Anisotropic Rabi model: which of two sectors lies lower

A doublet (σz = ±1, σ₊ = σ₋† = |↑⟩⟨↓|) couples to an untruncated oscillator a. In units of a's quantum,
H = a†a + 0.25σz + 0.4(aσ₊ + a†σ₋) + 0.6(a†σ₊ + aσ₋).
E₁ is the lowest energy among the states that H connects to |0,↓⟩ (no quanta), and E₂ the same for |0,↑⟩. Enclose E₂ − E₁.

Bounds are rounded outwards (lower ones down, upper ones up), and pivots are rounded down. Gaps come from the printed numbers.

First sector. aσ₊ annihilates |0,↓⟩, and a†σ₊ and a†σ₋ alternately generate |0,↓⟩, |1,↑⟩, |2,↓⟩, |3,↑⟩, |4,↓⟩, …. In this chain d(n) = ⟨n|H|n⟩ and β(n) = ⟨n−1|H|n⟩², counting sites from 0.
|2j,↓⟩: d(2j) = 2j − 0.25, β(2j) = 0.16(2j).
|2j+1,↑⟩: d(2j+1) = (2j+1) + 0.25 = 2j + 1.25, β(2j+1) = 0.36(2j+1).
Thus d = −0.25, 1.25, 1.75, 3.25, 3.75, 5.25, 5.75, 7.25, … and β = 0, 0.36, 0.32, 1.08, 0.64, 1.8, 0.96, 2.52, ….

Second sector. aσ₋ annihilates |0,↑⟩, and a†σ₋ and a†σ₊ alternately generate |0,↑⟩, |1,↓⟩, |2,↑⟩, |3,↓⟩, |4,↑⟩, ….
|2j,↑⟩: d(2j) = 2j + 0.25, β(2j) = 0.36(2j).
|2j+1,↓⟩: d(2j+1) = (2j+1) − 0.25 = 2j + 0.75, β(2j+1) = 0.16(2j+1).
Thus d = 0.25, 0.75, 2.25, 2.75, 4.25, 4.75, 6.25, 6.75, … and β = 0, 0.16, 0.72, 0.48, 1.44, 0.8, 2.16, 1.12, ….

In the first sector, ψ = (50, −19, 6, −2) has Σψ² = 2901 and Σdψ² = −625 + 451.25 + 63 + 13 = −97.75, and the links subtract 2(950√0.36 + 114√0.32 + 12√1.08) ≥ 1293.9, so ⟨H⟩ ≤ (−97.75 − 1293.9)/2901 ≤ −0.479. For any weight q > 0, a link can lower the energy by at most qψ(n)² + (β/q)ψ(n−1)², by a completed square. So H ≥ diag R, with R(n) = d(n) − q(n) − β(n+1)/q(n+1) and q(0) = 0. In the second sector, q(2j) = 0.9(2j) and q(2j+1) = 0.8(2j+1) give
R(2j) = 2j + 0.25 − 0.9(2j) − 0.2 = 0.2j + 0.05,
R(2j+1) = 2j + 0.75 − 0.8(2j+1) − 0.4 = 0.4j − 0.45.
Beyond site 3, R(n) ≥ R(5) = 0.35 ≥ x = −0.079, so there the pivots of H − x, eliminated inwards by p(n) = d(n) − x − β(n+1)/p(n+1), are at least q(n). From q(4) = 3.6, rounding down:
p(3): 2.829 − 1.44/3.6 → 2.429
p(2): 2.329 − 0.48/2.429 → 2.131
p(1): 0.829 − 0.72/2.131 → 0.491
p(0): 0.329 − 0.16/0.491 → 0.003
All are positive, so E₂ ≥ −0.079 > −0.479 ≥ E₁.

Conversely, for E₂, ψ = (10, −8, 3, −1) has Σψ² = 174 and Σdψ² = 25 + 48 + 20.25 + 2.75 = 96, and the links subtract 2(80√0.16 + 24√0.72 + 3√0.48) ≥ 108.88, so ⟨H⟩ ≤ (96 − 108.88)/174 ≤ −0.074. For E₁, q(2j) = 0.8(2j) and q(2j+1) = 0.8(2j+1) give
R(2j) = 2j − 0.25 − 0.8(2j) − 0.45 = 0.4j − 0.7,
R(2j+1) = 2j + 1.25 − 0.8(2j+1) − 0.2 = 0.4j + 0.25.
Beyond site 3, R(n) ≥ R(4) = 0.1 ≥ x = −0.482, and from q(4) = 3.2:
p(3): 3.732 − 0.64/3.2 → 3.532
p(2): 2.232 − 1.08/3.532 → 1.926
p(1): 1.732 − 0.32/1.926 → 1.565
p(0): 0.232 − 0.36/1.565 → 0.001
Hence 0.4 ≤ E₂ − E₁ ≤ −0.074 + 0.482 = 0.408.

With more digits, and the two gaps' sum relative to the splitting of about 0.403:
last site kept | E₁ | E₂ | both gaps/splitting | decided | time
1 | [−0.485, −0.460] | [−0.11, 0.03] | 0.41 | yes | 7 ms
2 | [−0.4820, −0.4773] | [−0.078, −0.066] | 0.041 | yes | 6 ms
3 | [−0.48020, −0.48001] | [−0.0772, −0.0755] | 0.0047 | yes | 6 ms
4 | [−0.480166, −0.480148] | [−0.076926, −0.076851] | 2.3e-4 | yes | 6 ms
5 | [−0.48016037, −0.48015992] | [−0.0769182, −0.0769123] | 1.6e-5 | yes | 8 ms
So 0.4032417 ≤ E₂ − E₁ ≤ 0.4032481 from the last row, against 0.5 without the coupling. The last row's upper states have ⟨a†a⟩ ≈ 0.152 and ⟨σz⟩ ≈ −0.745, against ⟨a†a⟩ ≈ 0.509 and ⟨σz⟩ ≈ 0.241 (uncertified).

With the couplings scaled by λ:
λ | E₂ − E₁
0.25 | [0.494, 0.495]
0.5 | [0.478, 0.479]
0.75 | [0.447, 0.448]
1 | [0.403, 0.404]
1.25 | [0.348, 0.349]
1.5 | [0.288, 0.289]
2 | [0.167, 0.168]